Lehmann's bounds on two ¹Σ⁺ levels of FBe¹¹⁺ at R = 0.5 bohr

Two electrons move in the continuum around fixed nuclei: F and Be are a distance R apart, where R = 0.5. In atomic units Ĥ = h₁ + h₂ + 1/r₁₂, with h = −∇²/2 − 9/r_F − 4/r_Be. Energies omit the nuclear repulsion, 36/0.5 = 72. The point group is C∞v, of whose rotations about the z axis only multiples of 45° are used to sort the states. In the sector ¹Σ⁺ (totally symmetric), the levels are E₀ ≤ E₁ ≤ …, with each multiplet counted once. Enclose the lowest few together.

Energy bounds are rounded outwards (lower ones and ρ down, upper ones up), and certified gaps are rounded up. The height above E₀ and its percentage come from the printed bounds.

The states of h below −6.8 are counted by the eigenvalues above 1 of its Birman–Schwinger kernel. Expanding that in 1300 Sturmians, with a bound on the rest, shows that eigenvalue number 15 is at most 0.94, so there are only 14: 6×σ + 3×π + δ. Gaussian orbitals |i⟩ approximate those, and 7×σ + 3×π + δ more, marked °, allow for correlation. Bounds on their residuals prove h ≥ Σ eᵢ|i⟩⟨i| − 6.8(1 − P), where P projects on all 29. These are the main ones used below, with their radius about the centre of charge, their mean inverse distance from each kind of centre (which shows where they sit) and their e:

orbital | √⟨r²⟩ | ⟨1/r_F⟩ | ⟨1/r_Be⟩ | e
1σ | 0.240 | 8.94 | 2.07 | −48.620
2σ | 0.434 | 2.54 | 4.67 | −24.049
3σ | 0.696 | 2.43 | 1.26 | −14.901
4σ | 0.73 | 1.88 | 2.10 | −10.932
5σ | 1.0 | 1.26 | 1.63 | −9.820
6σ | 1.4 | 1.16 | 0.77 | −7.329
7σ° | 0.90 | 1.75 | 1.93 | −5.214

Without repulsion a configuration has its bare energy, the sum of its e. A state with an electron outside P is only known to lie above −48.620 − 6.8 = −55.420, a ceiling on every bound from these orbitals. Bazley's projection restores part of the repulsion: by Cauchy–Schwarz, 1/r₁₂ is at least the operator that is (Q r₁₂ Q)⁻¹ on a set Q of configurations and 0 elsewhere, so that replacement lowers every level.

Alone in Q, a configuration is lifted by 1/⟨r₁₂⟩, which is less than its true ⟨1/r₁₂⟩, while the others stay at their bare energies. The lowest few are:

sector | configuration | bare | ⟨r₁₂⟩ | bare + 1/⟨r₁₂⟩ | ⟨1/r₁₂⟩
¹Σ⁺ | (1σ)² | −48.620 − 48.620 = −97.240 | 0.2454 | −93.17 | 5.58
¹Σ⁺ | 1σ 2σ | −48.620 − 24.049 = −72.669 | 0.5106 | −70.71 | 2.57
¹Σ⁺ | 1σ 3σ | −48.620 − 14.901 = −63.521 | 0.6051 | −61.87 | 2.32
¹Σ⁺ | 1σ 4σ | −48.620 − 10.932 = −59.552 | 0.7220 | −58.17 | 1.89
¹Σ⁺ | 1σ 5σ | −48.620 − 9.820 = −58.440 | 1.029 | −57.47 | 1.24
¹Σ⁺ | 1σ 6σ | −48.620 − 7.329 = −55.949 | 1.262 | −55.16 | 1.12
¹Σ⁺ | 1σ 7σ° | −48.620 − 5.214 = −53.834 | 0.8521 | −52.66 | 1.78

That projection supplies a ρ ≤ Eₙ. Take the lowest n Ritz functions ψ of K correlated Gaussians, with upper bounds λ and residuals r = (Ĥ − λ)ψ. If their matrix of (Ĥ − x)(Ĥ − ρ) has k negative eigenvalues, then at least k levels lie between x and ρ, so Eₙ₋ₖ > x. That is Lehmann's bound. Even with half its kinetic energy, h is certified to stay above −93. So with T the electrons' kinetic energy and any s > 0, Ĥ + c ≥ (T + s)/2 for c = 186 + s/2. Dividing the product by Ĥ + c gives a weighted bound, in which (ρ + c)μ takes the place of ‖r‖² when x is near λ, for a certified μ ≥ 2⟨r|(T + s)⁻¹|r⟩. For comparison, "one by one" estimates the gap from applying that to single functions from the top down, each taking as its ρ the better of the result for the level above and Bazley's bound on it.

¹Σ⁺ has 13·14/2 (σ⊗σ) + 6·7/2 (π⊗π) + 2·3/2 (δ⊗δ) = 115 configurations. With Q made from the lowest orbitals:

orbitals | size of Q | E₀ ≥ | E₁ ≥ | E₂ ≥
1 | 1 | −93.165 | −72.669 | −63.521
2 | 3 | −93.078 | −70.643 | −63.521
4 | 4 | −93.065 | −70.638 | −63.521
5 | 7 | −92.978 | −70.629 | −61.801
7 | 16 | −92.949 | −70.540 | −61.786
14 | 28 | −92.920 | −70.534 | −61.706
21 | 61 | −92.768 | −70.424 | −61.554
29 | 115 | −92.227 | −70.254 | −61.397

Take n = 2, ρ = −61.4, s = 50 and c = 211. In brackets is each Ritz value's gap to its weighted lower bound, with both rounded outwards:

K | λ₀ | λ₁ | seconds
8 | −91.401 (4.400) | −69.329 (19.750) | 0.4
16 | −91.732 (0.985) | −70.007 (4.944) | 0.9
32 | −91.803 (0.130) | −70.127 (0.845) | 1.9
64 | −91.812 (0.016) | −70.147 (0.084) | 4.6
128 | −91.8133 (0.0012) | −70.1489 (0.0069) | 13
256 | −91.813433 (0.000099) | −70.1490 (0.0013) | 43

At K = 256, the certified gaps compare with the estimates from the matrix's diagonal alone:

level | ‖r‖²/(ρ − λ) | unweighted gap | μ(ρ + c)/(ρ − λ) | weighted gap | one by one
E₀ | 35.7/30.413433 ≈ 1.2 | 1.2 | 1.98×10⁻⁵·149.6/30.413433 ≈ 9.7×10⁻⁵ | 0.000099 | 0.00013
E₁ | 33.8/8.7490 ≈ 3.9 | 3.9 | 6.82×10⁻⁵·149.6/8.7490 ≈ 0.0012 | 0.0013 | 0.0012

level | leading configurations (uncertified) | best enclosure | height above E₀
E₀ | (1σ)² over 99% | [−91.813532, −91.813433] | —
E₁ | 1σ 2σ 99% | [−70.1503, −70.1490] | [21.663133, 21.664532] (±0.0032%)